Is there a gap in a qubit chain with the moves 0111 ↔ 1101 and 1010 ↔ 1110?

Each site of an infinite chain has the states |0⟩, |1⟩, and H = Σhᵢ, where hᵢ acts on 4 consecutive sites as P₁ + P₂ + P₃, with orthogonal projectors on
P₁: |0111⟩ + |1101⟩
P₂: |1010⟩ − 2|1110⟩
P₃: the span of |1001⟩, |1111⟩
Bound Δ, the infimum of the positive spectrum over all finite defects and domain walls between zero-energy states.

All bounds are rounded outwards (lower ones down, upper ones up). The percentage width comes from the printed bounds, as does the percentage after “at least”, which is rounded down.

Up to period 3, the repeating pattern on which no term acts is 0.

Upper bounds. H maps a finite defect in such patterns only to other shapes and positions of it, and any positive level among these is at least Δ. A search of hundreds of defects for low levels gave these examples:
- …000 1001 000… cannot move. On it H = 1.
- …000 101 000…, …000 111 000…, …000 1101 000…, …000 1111 000… and …000 11011 000… form a closed class, which stays in place. On it 10H = [[2,−4,0,0,0], [−4,13,5,0,0], [0,5,7,−4,0], [0,0,−4,23,5], [0,0,0,5,5]]. Here the lowest level is at most 0.0149491.

On 5 sites, h₁+h₂ splits the strings on which it acts into connected classes:
00111 01101 (and 1 more with this spectrum): [[1,1], [1,1]]/2, eigenvalues 0, 1
01001 (and 3 more with this spectrum): 1
01010 01110 11010 11110: [[2,−4,0,0], [−4,13,5,0], [0,5,7,−4], [0,0,−4,18]]/10, characteristic polynomial 50x⁴ − 200x³ + 235x² − 70x + 1, eigenvalues 0.0150, 0.426, 1.57, 1.98
01111 11011: [[3,1], [1,1]]/2, characteristic polynomial 2x² − 4x + 1, eigenvalues (2 − √2)/2, (2 + √2)/2
10101 10111 11101: [[2,0,−4], [0,5,5], [−4,5,13]]/10, characteristic polynomial x(5x² − 10x + 3), eigenvalues 0, (5 − √10)/5, (5 + √10)/5
11111: 2

On 7 sites, h₁+h₂+h₃+h₄ has these lowest classes:
0001010 0001110 0011010 0011110 0110110 (and 1 more with this spectrum): [[2,−4,0,0,0], [−4,13,5,0,0], [0,5,7,−4,0], [0,0,−4,23,5], [0,0,0,5,5]]/10, characteristic polynomial 100x⁵ − 500x⁴ + 780x³ − 420x² + 73x − 1, eigenvalues 0.0149, 0.320, 0.506, 1.64, …
the 9 strings connected to 0010101: eigenvalues 0.0145, 0.341, 0.489, 0.656, …
0101000 0111000 1101000 1111000: [[2,−4,0,0], [−4,13,5,0], [0,5,7,−4], [0,0,−4,18]]/10, characteristic polynomial 50x⁴ − 200x³ + 235x² − 70x + 1, eigenvalues 0.0150, 0.426, 1.57, 1.98
1001010 1001110 1010110 1011010 1011110 1110110: [[12,−4,0,0,0,0], [−4,23,0,5,0,0], [0,0,2,0,0,−4], [0,5,0,7,−4,0], [0,0,0,−4,23,5], [0,0,−4,0,5,13]]/10, characteristic polynomial 250x⁶ − 2000x⁵ + 5975x⁴ − 8250x³ + 5275x² − 1300x + 58, eigenvalues 0.0564, 0.452, 1.10, 1.26, …

Lower bounds. Let εₘ be the least nonzero level of m consecutive terms with open ends. Terms more than 3 apart commute, so their products are ≥ 0, and ‖h‖ ≤ 1. Squaring the block and adding its translates, as Knabe did, then gives Δ ≥ (mεₘ − 3²)/(m − 3), which no length below makes positive. More flexibly, a semidefinite program makes Σᵢⱼhᵢhⱼ/(m − |i − j|) − γΣhᵢ/m + Y⊗1 − 1⊗Y ≥ 0 on the block, where Y acts on the excited states of m − 1 terms, within each class of strings that they connect. Over all translates Y cancels and only distant products are missing, so H² ≥ γH and Δ ≥ γ.
m | largest matrix | εₘ ≥ | in the class of | unknowns in Y | γ | seconds
4 | 9 | 0.0144 | 0010101 | 90 | fails (≈ −0.10) | 0.05
5 | 20 | 0.0144 | 00010101 | 257 | 0.0149489 | 0.3
6 | 37 | 0.0144 | 000010101 | – | not run | 0.03
7 | 56 | 0.0144 | 0000010101 | – | not run | 0.07
8 | 116 | 0.0144 | 00000010101 | – | not run | 0.1
9 | 215 | 0.0144 | 000000010101 | – | not run | 0.4

What mattered at m = 5. Each version of that inequality is limited by a worst block state (uncertified), whose products at distance 0, 1, … add up to about the best γ, in units of its energy. With Y = 0 it has ≈0, 50, ≈0, ≈0, 50% of its energy on successive terms (averaged over degenerate states), whereas Y forces equal shares.
version | % of its energy in the leading parts of h | products by distance | γ
Y = 0 | P₁: 50, P₃: 50 | 1.000, ≈0, ≈0, −1.768, ≈0 | none
no products beyond distance 3 | P₁: 51, P₃: 25, P₂: 24 | 1.000, −0.472, −0.064, −0.486 | none
full | P₂: 49, P₃: 38, P₁: 13 | 1.0000, −0.9962, 0.0112, ≈0, ≈0 | 0.0149489

So 0.0149489 ≤ Δ ≤ 0.0149491, a width of 0.0013% of the upper bound. The level ε₉ ≤ 0.0145, with ≈0, ≈0, ≈0, ≈0, ≈0, 2, 39, 55, 4% of its energy on successive terms (averaged over its degenerate states), lies at least 3.0% below Δ: the ends put it inside the bulk gap.